Bounding an observable with 2-RDM conditions: 4 electrons in 6 orbitals of BeO at 1.50 Å

BeO, with its nuclei 1.50 Å apart along z. We keep 4 electrons in 6 localized RHF/cc-pVTZ orbitals, and freeze the other 8. Filled in the mean field: 1 = πx(Be–O), 2 = σ(Be–O). Empty: 3 = πx*(Be–O), 4 = πy*(Be–O), 5 = σ*(Be–O), 6 = sp(Be).

H = Σ h_pq E_pq + ½ Σ (pq|rs)(E_pq E_rs − δ_qr E_ps), where E_pq = a_p†a_q + b_p†b_q, and a and b annihilate up and down electrons. Our bounds are for this finite model, defined by these rounded integrals, with h_pq = h_qp, (pq|rs) = (qp|rs) = (rs|pq) and all others zero. All energies are in millihartree.
h11 = −2116, h22 = −2767, h33 = −1264, h44 = −1306, h55 = −1401, h66 = −1053, h13 = 372, h25 = 420, h26 = 127, h56 = −129
(11|11) = 616, (11|22) = 606, (11|33) = 372, (11|44) = 350, (11|55) = 450, (11|66) = 246, (22|22) = 785, (22|33) = 397, (22|44) = 397, (22|55) = 534, (22|66) = 285, (33|33) = 364, (33|44) = 331, (33|55) = 348, (33|66) = 324, (44|44) = 364, (44|55) = 348, (44|66) = 324, (55|55) = 420, (55|66) = 272, (66|66) = 429
(12|12) = 80, (13|13) = 93, (14|14) = 8, (15|15) = 28, (16|16) = 4, (23|23) = 20, (24|24) = 20, (25|25) = 121, (26|26) = 11, (34|34) = 16, (35|35) = 40, (36|36) = 34, (45|45) = 40, (46|46) = 34, (56|56) = 4
(11|13) = −151, (11|25) = −132, (11|26) = −35, (11|56) = −2, (22|13) = −117, (22|25) = −167, (22|26) = −58, (22|56) = −3, (33|13) = −13, (33|25) = −17, (33|26) = −7, (33|56) = 7, (44|13) = −17, (44|25) = −17, (44|26) = −7, (44|56) = 7, (55|13) = −59, (55|25) = −80, (55|26) = −28, (55|56) = 2, (66|13) = 33, (66|25) = 20, (66|26) = 12, (66|56) = −1
(12|15) = −11, (12|23) = −13, (12|35) = 39, (12|36) = 6, (13|25) = 81, (13|26) = 11, (13|56) = 3, (14|34) = 2, (15|23) = 21, (15|35) = 10, (15|36) = 10, (16|23) = 1, (16|35) = 4, (16|36) = 8, (23|35) = 9, (23|36) = 13, (24|45) = 9, (24|46) = 13, (25|26) = 12, (26|56) = 2, (35|36) = 19, (45|46) = 19

We want two-sided bounds on A = E31, the one-electron density matrix element between πx(Be–O) and πx*(Be–O), in the lowest singlet. Which conditions matter for it? The variational 2-RDM (two-electron reduced density matrix) lower bound, or bootstrap, is a semidefinite program. Its unknowns are the one- and two-body moments (expectation values), and it minimizes ⟨H⟩ under conditions that the true state meets. The moments that it finds, the minimizer, need not be those of any state. They can be taken real, and averaged over spin rotations and the changes of orbitals' signs that leave H unchanged. We start with the sum rules ⟨N⟩ = 4, ⟨E_pq N⟩ = 4⟨E_pq⟩ and ⟨S²⟩ = 0, and with ⟨O†O⟩ ≥ 0 for every O that removes two electrons (the P condition), adds two (Q) or moves one (G). To bound A, we minimize ⟨A⟩ or ⟨−A⟩ instead, with the ceiling ⟨H⟩ ≤ −6139.84, which is just above the energy of the trial state. At each step we try further conditions, going on to larger ones, up to a limit, if none gains much. We shortlist them by their results, and from that list keep the cheapest that narrows the range at least half as much as the best. Tables also give the gain in the energy bound.

For orbital 1, say, α1 = a1†a1, β1 = b1†b1, α1′ = 1 − α1, n1 = E11, m1 = 2 − n1, S1 is its spin, and z1, s1 and d1 project on zero, single and double occupation. A configuration lists the number of electrons in each orbital. We compare with a trial state, here the lowest singlet eigenvector, at −6139.851. Its main configurations, with their weights rounded down, are 220000 95.1%, 022000 1.9%, 111010 1.1%, 121000 1.0%, 200020 0.34%, 111001 0.11%. Numbers are computed in floating point unless they are called proved. Proved bounds are rounded outwards. Unproved energies and gains can be off by 1 in their last digit, as we round them so that they add up. Working uses the printed numbers, an expectation value given without working uses the unrounded moments, and a 0 may be a small number rounded.

The trial state has ⟨A⟩ = 0.1165. Adding λA to H, made Hermitian, would change its energy by λ⟨A⟩ − ½χλ² to second order, with χ = 2.21 per hartree. So actual states with a small extra energy g can shift ⟨A⟩ by about √(2χg). P, Q and G bound the energy by −6140.654, which is g = 0.814 below the ceiling, and that suggests a range of ±0.0600. Diagonalizing H + λA for all λ shows that actual singlet states within that g shift it by −0.0613 and +0.0587 at most.

Step 1. The range is 0.0544 to 0.1768, a width of 0.1224. We always look at the end that is further from the trial state's value. Here that is the lower end, the minimizer of ⟨A⟩. We show a few of the moments, rounded, in units of 10⁻⁵. We mostly pick ones that differ a lot from the trial state's, or that A or a test below depends on.
moment | meaning | trial state | minimizer
d4 | πy*(Be–O) doubly occupied | 13 | 28
n6 | electrons in sp(Be) | 209 | 3567
S1·S3 | spin correlation of πx(Be–O) and πx*(Be–O) | −1601 | −972
S1·S4 | spin correlation of πx(Be–O) and πy*(Be–O) | 0 | −7
S1·S6 | spin correlation of πx(Be–O) and sp(Be) | 15 | −2266
E31 | an electron from πx(Be–O) to πx*(Be–O) | 11654 | 5440
E65 | an electron from σ*(Be–O) to sp(Be) | 590 | 1931
Against the trial state, the minimizer changes the terms of H that move no electrons by +5.50. Among the others, it saves most on moving an electron from σ*(Be–O) to sp(Be) (−3.92), then an electron from πx(Be–O) to πx*(Be–O) (−1.91).

In the first two steps we search separately for broken equations ⟨[H, E_pq]⟩ = 0, and may reserve a numbered test for one of them, even if other kinds of test promise more. To find the other numbered tests, we scan thousands of simple inequalities at the minimizer, and pick a few that it breaks, favouring short ones with a large estimated gain.

(1) An eigenstate's energy doesn't change to first order when πx(Be–O) is rotated into πx*(Be–O), so ⟨[H, E31]⟩ = 0. We write out the commutator's largest terms, with the moments as plain numbers, and add the others last.
⟨[H, E31]⟩ = ⟨138 E31² + 436 E31 + 115 E31E52 + 151 m1 − 302 z1 − 69 m1n3 + 221 m2 + …⟩ = 138(−0.25233) + 436(0.0544) + 115(−0.18764) + 151(0.09538) − 302(0.02275) − 69(0.09645) + 221(0.02357) + 5.542 ≈ −21.054, which is impossible.

(2) An odd number of electrons in πx(Be–O) leaves a net spin. With Y = m1 − 1 and T = S1 + 2 S4, Y + 2Tz is odd, so its square is at least 1, and averaging over rotations gives 3Y² + 4T² ≥ 3.
⟨Y²⟩ = ⟨1 − m1 + 2 z1⟩ = 100000 − 9538 + 2(2275) = 95012
⟨T²⟩ = ⟨¾ s1 + 3 s4 + 4 S1·S4⟩ = ¾(4989) + 3(1) + 4(−7) ≈ 3717
⟨3Y² + 4T² − 3⟩ = 3(95012) + 4(3717) − 300000 = −96, which is impossible. The trial state gives 0.

(3) The spin of σ*(Be–O) can couple to πy*(Be–O) only while that holds one electron, and S4·S5 is −¾ in a singlet and ¼ in a triplet. So S4·S5 ≤ ¼ s4.
⟨¼ s4 − S4·S5⟩ = ¼(1) − 7 = −6.75, which is impossible. The trial state gives 0.

Erdahl's T1 condition is ⟨O†O + OO†⟩ ≥ 0 for any sum O of products of three annihilators. The three-body terms cancel. T2 is like T1, but for products of a creator followed by two annihilators. T2′ extends T2 by letting each of its two squares add its own single annihilators, on any of the same orbitals, to O. Braces limit O to some orbitals. Three sets in braces give the orbitals for each of O's three factors. Doublet or quartet limits O to that spin. The Brillouin conditions are ⟨[H, E_pq]⟩ = 0, which holds in any eigenstate. The stability condition is ⟨[O†, [H, O]]⟩ ≥ 0 for every combination O of the E_pq, which keeps N and S and so can't lower the energy.
A condition's cost is its number of Lagrange multipliers: one for an equation or inequality, and r(r + 1)/2 for each spin block with r rows, which makes 2034 for P, Q and G.
To search for good orbitals for a type of condition, we estimate the gains of many choices for the end that we look at, solve with up to three of the most promising, and list the best for that end. Other candidates may just take the orbitals of a numbered test. In all we solve with 14 conditions, and list 10.
condition | cost | energy gain | least ⟨A⟩ | greatest ⟨A⟩ | width
(3) alone | 1 | 0.019 | 0.0553 | 0.1762 | 0.1209
(1) alone | 1 | 0.000 | 0.0738 | 0.1481 | 0.0743
Brillouin conditions | 15 | 0.000 | 0.0763 | 0.1414 | 0.0651
(3) for every choice of orbitals | 30 | 0.019 | 0.0553 | 0.1761 | 0.1208
(2) for every choice of orbitals | 30 | 0.017 | 0.0552 | 0.1762 | 0.1210
doublet T1 on {1,3}{1,3}{2,3,5,6} | 105 | 0.057 | 0.0567 | 0.1734 | 0.1167
T1 on {1,2,3,5} | 220 | 0.085 | 0.0578 | 0.1729 | 0.1151
quartet T2 on {1,2,3,5} | 300 | 0.133 | 0.0595 | 0.1708 | 0.1113
T2′ on {2,5}†{1,3}{2,5} | 336 | 0.051 | 0.0575 | 0.1750 | 0.1175
stability condition | 666 | 0.000 | 0.0544 | 0.1766 | 0.1222
The Brillouin conditions close 0% of the energy gap, but 47% of the range. We keep (1) alone.

Step 2. We look at the lower end, the minimizer of ⟨A⟩.
moment | meaning | trial state | minimizer
d4 | πy*(Be–O) doubly occupied | 13 | 32
m1 | holes in πx(Be–O) | 6574 | 15150
S1·S6 | spin correlation of πx(Be–O) and sp(Be) | 15 | −5474
E31 | an electron from πx(Be–O) to πx*(Be–O) | 11654 | 7376
E65 | an electron from σ*(Be–O) to sp(Be) | 590 | 3730

(4) An eigenstate's energy doesn't change to first order when σ*(Be–O) is rotated into σ(Be–O), so ⟨[H, E25]⟩ = 0.
⟨[H, E25]⟩ = ⟨−253 m1 − 264 E31 − 1097 E52 − 87 E52² − 58 E31E52 − 156 E52m1 − 167 m2 + …⟩ = −253(0.1515) − 264(0.07376) − 1097(−0.01688) − 87(−0.12317) − 58(−0.17873) − 156(−0.03448) − 167(0.02375) + 6.127 ≈ −10.663, which is impossible.

(5) W = S1·S4 − 3 S4·S5 vanishes unless πy*(Be–O) has an unpaired electron. If only orbital 1 has one too, W ≥ −¾, and if only 5 has, W ≥ −¾. If both have, W is −½ in the quartet and ½ ± ½√13 in the doublets. So, rounding down, W ≥ −(11/8) s4.
⟨(11/8) s4 + S1·S4 − 3 S4·S5⟩ = (11/8)(1) + (−9) − 3(9) ≈ −35, which is impossible. The trial state gives 0.

We can ask that a few orbitals have a positive reduced density matrix, with only the electron numbers and spins that the other orbitals can complete. Its higher moments are new unknowns, shared with any other condition on those orbitals.
We solve with 13 conditions, and list 8.
condition | cost | energy gain | least ⟨A⟩ | greatest ⟨A⟩ | width
(4) alone | 1 | 0.000 | 0.0760 | 0.1421 | 0.0661
Brillouin conditions | 15 | 0.000 | 0.0763 | 0.1414 | 0.0651
density matrix of {1,4,5} | 91 | 0.022 | 0.0751 | 0.1478 | 0.0727
T1 on {1,3}{1,3}{2,3,5,6} | 111 | 0.057 | 0.0782 | 0.1456 | 0.0674
(5) for every choice of orbitals | 120 | 0.021 | 0.0748 | 0.1478 | 0.0730
T2 on {2,5}†{1,3}{2,5,6} | 378 | 0.077 | 0.0788 | 0.1464 | 0.0676
quartet T2 on {1,2,3,5,6}†{1,3,5}{2,3,5} | 465 | 0.184 | 0.0828 | 0.1438 | 0.0610
doublet T1 on {2,5}{1,2,3,6}{1,3,5,6} | 528 | 0.199 | 0.0854 | 0.1433 | 0.0579
The Brillouin conditions close 0% of the energy gap, and 12% of the range. We keep (4) alone.

Step 3. We look at the lower end, the minimizer of ⟨A⟩.
moment | meaning | trial state | minimizer
d4 | πy*(Be–O) doubly occupied | 13 | 32
n6 | electrons in sp(Be) | 209 | 8735
S1·S6 | spin correlation of πx(Be–O) and sp(Be) | 15 | −5896
E31 | an electron from πx(Be–O) to πx*(Be–O) | 11654 | 7600
E65 | an electron from σ*(Be–O) to sp(Be) | 590 | 3954

(6) This tests the spins and occupations of πy*(Be–O) and σ*(Be–O) with the T2 operators u = E45a4 and v = n4a5, writing (u,v) for ⟨u†v + vu†⟩.
(u,u) = ⟨n4 − d4 − 2 S4·S5⟩ = 66 − 32 − 2(9) = 16
(v,v) = ⟨n4 + 2 d4⟩ = 66 + 2(32) = 130
(u,v) = ⟨−½ n4 − d4⟩ = −½(66) − 32 = −65
For O = 2u + v, (O,O) = 4(16) + 130 + 4(−65) = −66, which is impossible. The trial state gives 0.

(7) The spin of πy*(Be–O) can't pair fully with πx(Be–O) and πx*(Be–O) at once. They have spin j ≤ 1, and its product with a spin ½ is at least −(j + 1)/2. So S4·(S1 + S3) ≥ −s4.
⟨s4 + S1·S4 + S3·S4⟩ = 1 + (−9) + (−2) = −10, which is impossible. The trial state gives 0.

We solve with 9 conditions, and list 7.
condition | cost | energy gain | least ⟨A⟩ | greatest ⟨A⟩ | width
(6) with any coefficients | 3 | 0.014 | 0.0766 | 0.1419 | 0.0653
Brillouin conditions | 15 | 0.000 | 0.0763 | 0.1414 | 0.0651
(7) for every choice of orbitals | 60 | 0.021 | 0.0771 | 0.1419 | 0.0648
density matrix of {1,3,4} | 91 | 0.020 | 0.0771 | 0.1419 | 0.0648
T2 on {2,5}†{1,3}{2,5} | 172 | 0.051 | 0.0808 | 0.1414 | 0.0606
T2′ on {1,4,5} | 606 | 0.021 | 0.0771 | 0.1419 | 0.0648
T1 on {2,3,5}{1,2,3,6}{1,3,5,6} | 796 | 0.244 | 0.0902 | 0.1366 | 0.0464
We keep T1 on {2,3,5}{1,2,3,6}{1,3,5,6}.

Step 4. We look at the lower end, the minimizer of ⟨A⟩.
moment | meaning | trial state | minimizer
d4 | πy*(Be–O) doubly occupied | 13 | 39
n6 | electrons in sp(Be) | 209 | 4670
S1·S6 | spin correlation of πx(Be–O) and sp(Be) | 15 | −3092
E31 | an electron from πx(Be–O) to πx*(Be–O) | 11654 | 9016
E65 | an electron from σ*(Be–O) to sp(Be) | 590 | 2342

(8) An odd number of electrons in σ*(Be–O) leaves a net spin. With Y = n5 − 1 and T = 2 S4 − S5, Y + 2Tz is odd, so 3Y² + 4T² ≥ 3.
⟨Y²⟩ = ⟨1 − n5 + 2 d5⟩ = 100000 − 2895 + 2(462) = 98029
⟨T²⟩ = ⟨3 s4 + ¾ s5 − 4 S4·S5⟩ = 3(1) + ¾(1972) − 4(10) = 1442
⟨3Y² + 4T² − 3⟩ = 3(98029) + 4(1442) − 300000 = −145, which is impossible. The trial state gives 0.

(9) The spin of πy*(Be–O) can't pair fully with πx(Be–O) and σ(Be–O) at once. They have spin j ≤ 1. So S4·(S1 + S2) ≥ −s4.
⟨s4 + S1·S4 + S2·S4⟩ = 1 + (−17) + 1 = −15, which is impossible. The trial state gives 0.

A triangle inequality says that the probabilities of an occupation pattern on three spin orbitals and of its opposite have a nonnegative sum.
We solve with 20 conditions, and list 10. From a long list like this one we also drop some at random, but never the best of all for that end.
condition | cost | energy gain | least ⟨A⟩ | greatest ⟨A⟩ | width
(9) alone | 1 | 0.014 | 0.0908 | 0.1364 | 0.0456
Brillouin conditions | 15 | 0.000 | 0.0905 | 0.1359 | 0.0454
density matrix of {4,5} | 15 | 0.022 | 0.0910 | 0.1361 | 0.0451
(8) for every choice of orbitals | 30 | 0.004 | 0.0904 | 0.1365 | 0.0461
density matrix of {1,2,4} | 91 | 0.047 | 0.0917 | 0.1357 | 0.0440
all triangle inequalities | 440 | 0.026 | 0.0912 | 0.1362 | 0.0450
density matrix of {1,2,4,5} | 507 | 0.066 | 0.0925 | 0.1354 | 0.0429
all of T1 | 2695 | 0.085 | 0.0935 | 0.1351 | 0.0416
T2 on {2,3,4,5,6}†{1,2,5}{2,3,4,5} | 6085 | 0.046 | 0.0921 | 0.1359 | 0.0438
T2′ on {1,2,3,4,5,6}†{1,2,5}{1,3,4} | 7731 | 0.152 | 0.0943 | 0.1333 | 0.0390
We keep all of T1.

Step 5. We look at the lower end, the minimizer of ⟨A⟩. The unit is now 10⁻⁴.
moment | meaning | trial state | minimizer
d4 | πy*(Be–O) doubly occupied | 1 | 3
n6 | electrons in sp(Be) | 21 | 376
S1·S6 | spin correlation of πx(Be–O) and sp(Be) | 1 | −245
E31 | an electron from πx(Be–O) to πx*(Be–O) | 1165 | 935
E65 | an electron from σ*(Be–O) to sp(Be) | 59 | 198

(10) This tests the amplitude for moving an electron from πx(Be–O) to πx*(Be–O) with the T2 operators u = b4†a1a4 and v = b4†a3a4.
(u,u) = ⟨α1α4β4′ + α1′α4′β4⟩ = ⟨½ n4 − d4 + ⅔ S1·S4⟩ = ½(6) − 3 + ⅔(−1) ≈ −0.7, which is already impossible
(v,v) = ⟨α3α4β4′ + α3′α4′β4⟩ = ⟨½ n4 − d4 + ⅔ S3·S4⟩ = ½(6) − 3 + ⅔(0) = 0
(u,v) = ⟨a3†a1α4 − a3†a1β4⟩ = ⟨−⅙ E31n4 − ⅓ E41E34⟩ = −⅙(−2) − ⅓(0) ≈ 0.3
For O = 4u − v, (O,O) = 16(−0.7) + 0 − 8(0.3) = −13.6, which is impossible. The trial state gives 0.

We solve with 11 conditions, and list 10.
condition | cost | energy gain | least ⟨A⟩ | greatest ⟨A⟩ | width
Brillouin conditions | 15 | 0.000 | 0.0939 | 0.1344 | 0.0405
T2 on {4}†{4}{1,5,6} | 27 | 0.010 | 0.0943 | 0.1349 | 0.0406
T2 on {1,3,4} | 423 | 0.006 | 0.0941 | 0.1350 | 0.0409
density matrix of {1,2,4,5} | 507 | 0.041 | 0.0951 | 0.1343 | 0.0392
stability condition | 666 | 0.000 | 0.0935 | 0.1351 | 0.0416
density matrices of {1,2,4,5} and {1,4,5,6} | 1014 | 0.041 | 0.0951 | 0.1342 | 0.0391
quartet T2 on {1,2,3,4,5,6}†{1,3,4,5}{2,3,4,5} | 1830 | 0.023 | 0.0948 | 0.1347 | 0.0399
quartet T2 on {1,2,4,5,6}†{1,3,4,5,6}{2,3,4,5,6} | 2850 | 0.052 | 0.0958 | 0.1339 | 0.0381
T2 on {1,2,3,5,6}†{1,2,3,5}{1,2,3,5,6} | 8535 | 0.387 | 0.1077 | 0.1245 | 0.0168
T2′ on {1,2,3,4,5,6}†{1,2,5}{1,2,3,4} | 10263 | 0.247 | 0.1013 | 0.1286 | 0.0273
We keep T2 on {1,2,3,5,6}†{1,2,3,5}{1,2,3,5,6}.

For comparison, we add whole conditions to P, Q and G in place of ours.
condition | cost | energy gap | width | width with the Brillouin conditions too
all of T1 | 2695 | 0.474 | 0.0928 | 0.0405
all of T2′ | 30201 | 0.016 | 0.0218 | 0.0083

For the conditions that we kept, the Lagrange multipliers write A and −A as constants plus terms with nonnegative expectation values (sum-of-squares certificates, too long to print). Rounding them and the trial state, checking in exact arithmetic and rounding the result outwards proves 0.1077 ≤ ⟨A⟩ ≤ 0.1245.